Temple and Lehmann bounds for a Cornell potential with a softened coupling for strangeonium in the s wave

In the continuum in three dimensions, H = −2∇² + V(r), in GeV and GeV⁻¹, for two quarks of mass 0.5, with V(r) = −0.6(1 − e^(−r))/r + 0.16r. Bound the lowest level E with ℓ = 0, using N-term polynomials in r times r e^(−0.4r) or in r² times r e^(−0.06r²) as reduced radial functions. Errors are relative to the kinetic energy.

Bounds are rounded outwards (lower ones down, upper ones up), and Temple's parameter ρ is rounded down. Errors and the gap come from the printed numbers.

Temple's bound, E ≥ ⟨H⟩ − σ²/(ρ − ⟨H⟩) with σ² = ⟨H²⟩ − ⟨H⟩², follows from (H − E)(H − ρ) ≥ 0. It needs a ρ above ⟨H⟩ and no higher than the rest of this sector's spectrum. Interval arithmetic shows V ≥ 1.8932 − 0.003528/sinh²(0.14r) − 1.98300648 sech²(0.14r). That Pöschl–Teller potential, a constant plus 2[α²s(s − 1)/sinh²(αr) − α²b(b + 1) sech²(αr)] with α = 0.14, s = 0.9 and b = 6.63, adds 2[−α²(b − s − 2n)²] to that constant for n nodes. It therefore has its second level at 1.8932 + 2[−(0.14·3.73)²] ≈ 1.3478, so take ρ = 1.34. For reference, node counting gives 0.67643195 < E < 0.67643196, with a kinetic energy near 0.341. The tables give the N-term Ritz upper bound, that state's variance and Temple bound, and Lehmann's lower bound. Brackets give errors from the middle of the node count's interval.

For u = r e^(−0.4r), Hu/u = 1/r − 0.32 + 0.16r + 0.6e^(−r)/r. ⟨1/r⟩ = 2/5 = 0.4, ⟨r⟩ = 15/4 = 3.75 and ⟨e^(−r)/r⟩ = 32/405 ≈ 0.0790123, so ⟨H⟩ ≈ 0.727407. The square is 1/r² − 0.64/r + 0.4224 − 0.1024r + 0.0256r² + 1.2e^(−r)/r² − 0.384e^(−r)/r + 0.192e^(−r) + 0.36e^(−2r)/r², so ⟨H²⟩ ≈ 0.32000 − 0.25600 + 0.42240 − 0.38400 + 0.48000 + 0.17067 − 0.03034 + 0.01686 + 0.03291 ≈ 0.7725 and σ² ≈ 0.2434. Temple subtracts 0.2434/0.6126 ≈ 0.3973.
With u normalized and ru added, the matrices of 1, H and H² are S ≈ [[1, 3.75], [3.75, 18.75]], H ≈ [[0.727407, 2.85267], [2.85267, 18.5878]] and G ≈ [[0.772496, 1.93947], [1.93947, 23.0093]]. From the unrounded entries, Ritz's equation is λ² − 2.31075λ + 1.14840 ≈ 0. Lehmann's bound, the best Temple bound in the span, is the root below ρ of det(G − ρH − λ(H − ρS)), here λ² − 7.97443λ + 4.42670 ≈ 0.
N | Ritz | its σ² | its Temple bound | Lehmann
1 | 0.728 (15%) | 0.243 | 0.330 (102%) | 0.330 (102%)
2 | 0.724 (14%) | 0.323 | 0.199 (140%) | 0.600 (22%)
3 | 0.69334 (5.0%) | 0.06812 | 0.587 (26%) | 0.6690 (2.2%)
4 | 0.6784 (0.58%) | 0.005164 | 0.6705 (1.7%) | 0.6741 (0.68%)
6 | 0.67692 (0.14%) | 0.00774 | 0.665 (3.4%) | 0.6752 (0.36%)
8 | 0.676454 (0.0065%) | 0.0000848 | 0.67632 (0.033%) | 0.676354 (0.023%)
At N = 8 (80 ms), the Ritz state's innermost 1% of probability carries 5% of σ², and its outermost 1% carries 77%. The node count's ρ = 1.389 would take Lehmann's bound to 0.6764289 (0.00090%).

For u = r e^(−0.06r²), Hu/u = −0.6/r + 0.72 + 0.16r − 0.0288r² + 0.6e^(−r)/r. ⟨1/r⟩ = 0.4√3/√π ≈ 0.390882, ⟨r⟩ = 10√3/(3√π) ≈ 3.25735, ⟨r²⟩ = 25/2 = 12.5 and ⟨e^(−r)/r⟩ ≈ 0.0597813, so ⟨H⟩ ≈ 0.682516. The square is 0.36/r² − 0.864/r + 0.3264 + 0.26496r − 0.015872r² − 0.009216r³ + 0.00082944r⁴ − 0.72e^(−r)/r² + 0.864e^(−r)/r + 0.192e^(−r) − 0.03456r e^(−r) + 0.36e^(−2r)/r², so ⟨H²⟩ ≈ 0.086400 − 0.337722 + 0.326400 + 0.863067 − 0.198400 − 0.500329 + 0.216000 − 0.057214 + 0.051651 + 0.015746 − 0.005407 + 0.016016 ≈ 0.47621 and σ² ≈ 0.01038. Temple subtracts 0.01038/0.6575 ≈ 0.01579.
Adding r²u gives S ≈ [[1, 12.5], [12.5, 260.417]], H ≈ [[0.682516, 8.32573], [8.32573, 253.965]] and G ≈ [[0.476208, 5.58879], [5.58879, 293.637]]. From the unrounded entries, Ritz's equation is λ² − 2.14617λ + 0.998563 ≈ 0. Lehmann's is λ² − 2.52335λ + 1.23814 ≈ 0.
N | Ritz | its σ² | its Temple bound | Lehmann
1 | 0.6826 (1.8%) | 0.0104 | 0.6667 (2.9%) | 0.6667 (2.9%)
2 | 0.6820 (1.6%) | 0.0104 | 0.666 (3.1%) | 0.6669 (2.8%)
3 | 0.67702 (0.17%) | 0.00249 | 0.6732 (0.95%) | 0.6736 (0.83%)
4 | 0.67688 (0.13%) | 0.00200 | 0.6738 (0.77%) | 0.6740 (0.71%)
6 | 0.67654 (0.032%) | 0.000766 | 0.6753 (0.33%) | 0.6754 (0.30%)
8 | 0.676471 (0.011%) | 0.000389 | 0.67588 (0.16%) | 0.67590 (0.16%)
At N = 8 (1.4 s), the Ritz state's innermost 1% of probability carries 42% of σ², and its outermost 1% carries 7%.

With ρ = 1.34, the tables give at best 0.676354 ≤ E ≤ 0.676454, a gap of 0.029%.